Magnetization steps of spins 1/2 on a polyhedron of 24 triangles and 2 quadrilaterals

All 16 sites have spin s = 1/2. H = Σ J Sᵢ·Sⱼ over 40 bonds:
J = 1 on the path 1–2–…–16, 1–4, 1–7, 2–5, 2–7, 2–8, 3–5, 4–6, 4–7, 5–8, 5–9, 6–9, 6–13, 6–14, 7–13, 8–12, 8–13, 9–12, 9–14, 10–12, 10–14, 10–16, 11–15, 12–15, 13–15, 14–16
Bound the lowest energy E(S) of each total spin. With M the total Sᶻ, which M are provably the ground state's in H − hM?

Bounds on E(S) are rounded outwards (lower ones down, upper ones up), and the largest ε is rounded up. Gaps, steps and percentages come from the printed numbers.

The polarized state has E(8) = 40×0.25 = 10. A magnon Σ uᵢS⁻ᵢ lowers this by ε if εuᵢ = Σⱼ J sⱼ(uᵢ − uⱼ). Here Σⱼ J sⱼ is 1.5 on {1,3,11,16}, 2.5 on {2,4,10,15} and 3 on {5…9,12,13,14}, which leads to ε(ε³ − 9ε² + 25ε − 41/2)(ε⁴ − 11ε³ + 41ε² − (113/2)ε + 71/4)(ε⁴ − 10ε³ + 36ε² − 55ε + 239/8)² = 0. The largest ε is the top root of ε³ − 9ε² + 25ε − 41/2, just under 4.2671. Magnons are bosons whose hard cores and SᶻSᶻ repulsion (J > 0) only raise the energy, so E(8 − k) ≥ 10 − 4.2671k, and ε is the saturation field.

For S = 4, split H − 3M into solvable pieces and their symmetry images, whose minima add up to a lower bound. S(A) sums the spins on the sites A, and a ⊗ b → c gives the sizes of two spins and of their sum. M′ is a piece's own M:
  0.12 S₂·S₈ − 0.12M′ is least at 1/2 ⊗ 1/2 → 0: 0.12×(−0.75) − 0.12×0 = −0.09; likewise S₄·S₆, S₉·S₁₀ and S₁₃·S₁₅
  0.56 S₂·S(1,3) − 0.84M′ is least at 1/2 ⊗ 1 → 1/2: 0.56×(−1) − 0.84×(1/2) = −0.98; likewise S₄·S(1,3), S₁₀·S(11,16) and S₁₅·S(11,16)
  0.12 S₅·S(2,3,4,6,8,9) is least at 1/2 ⊗ 3 → 5/2: 0.12×(−2) = −0.24 [4 images]
  0.22 S(1,2,7)² − 0.66M′ is least at spin 1/2: 0.22×0.75 − 0.66×(1/2) = −0.165 [8 images]
  0.22 S(2,5,8)² − 0.36M′ is least at spin 1/2: 0.22×0.75 − 0.36×(1/2) = −0.015 [8 images]
  0.22 S(5,6,9)² − 0.48M′ is least at spin 1/2: 0.22×0.75 − 0.48×(1/2) = −0.075 [8 images]
  0.12 S(6,8)·S(9,13) − 0.24M′ is least at 1 ⊗ 1 → 1: 0.12×(−1) − 0.24×1 = −0.36
Bonds in several pieces get their full J: 0.56 + 0.44 = 1 on 1–2; 2×0.44 + 0.12 = 1 on 1–7, 2–5, 2–8, 5–6, 5–9, 6–9 (and bonds equivalent by symmetry). The pieces' fields total 2×0.84 + 2×0.66 = 3 on 1, 3, 11, 16; 0.84 + 2×0.66 + 2×0.36 + 0.12 = 3 on 2, 4, 10, 15; 2×0.66 + 2×0.48 + 2×0.36 = 3 on 5, 7, 12, 14; 4×0.48 + 2×0.36 + 0.24 + 0.12 = 3 on 6, 8, 9, 13. Subtract the squares' s(s+1) terms, 11.88. The sum is −4×0.09 − 4×0.98 − 4×0.24 − 8×0.165 − 8×0.015 − 8×0.075 − 0.36 − 11.88 = −19.52, so at M = S, E(S) ≥ −19.52 + 3S.

A moment bound minimizes ⟨H⟩ requiring only ⟨O†O⟩ ≥ 0 for spin polynomials O of a given degree, and that S² acts as S(S+1) in the moments used. From degree 2 it also uses two facts about a sector's lowest state: ⟨[H, Sᵢ·Sⱼ×Sₖ]⟩ = 0, and ⟨[O, [H, O]]⟩ ≥ 0 for O = Σ c Sᵢ·Sⱼ. At S = 4 the sizes are 26 (<0.1 s) and 826 (2 s) moments. Certified bounds on E(S), with the pieces retuned for each S:
S | multiplets | magnons ≥ | pieces ≥ | degree 1 ≥ | degree 2 ≥ | trial ≤
7 | 15 | 5.732 | 5.500 | −4.275 | 5.606 | 5.733
6 | 104 | 1.465 | 1.000 | −7.335 | 1.682 | 1.819
5 | 440 | −2.802 | −3.500 | −9.889 | −1.609 | −1.408
4 | 1260 | −7.069 | −7.520 | −11.977 | −4.268 | −4.134
3 | 2548 | −11.336 | −10.000 | −13.596 | −6.272 | −5.785
2 | 3640 | −15.603 | −10.924 | −14.734 | −7.755 | −7.361
1 | 3432 | −19.870 | −11.000 | −15.412 | −8.628 | −8.361
0 | 1430 | −24.137 | −11.000 | −15.716 | −8.834 | −8.504

Relative to the spectrum's width, about 10 + 8.504 = 18.504, the worst gaps to the trial energies are 84% for magnons (at S = 0), 23% for pieces (at S = 3), 54% for degree 1 (at S = 7) and 2.6% for degree 2 (at S = 3).

M = S is lowest wherever its trial energy − hS is below the lower bound − hS′ of every other spin S′. That proves these steps below saturation:
  M = 1 between h = −8.361 + 8.834 = 0.473 and −7.755 + 8.361 = 0.606
  M = 4 between h = −4.134 + 6.272 = 2.138 and −1.609 + 4.134 = 2.525
  M = 5 between h = −1.408 + 4.268 = 2.86 and 1.682 + 1.408 = 3.09
  M = 6 between h = 1.819 + 1.609 = 3.428 and 5.732 − 1.819 = 3.913
  M = 7 between h = 5.733 − 1.682 = 4.051 and 10 − 5.733 = 4.267
The widest of these, at 3/4 of the full M, spans 11% of the saturation field. The table leaves M = 0, 2 and 3 undecided.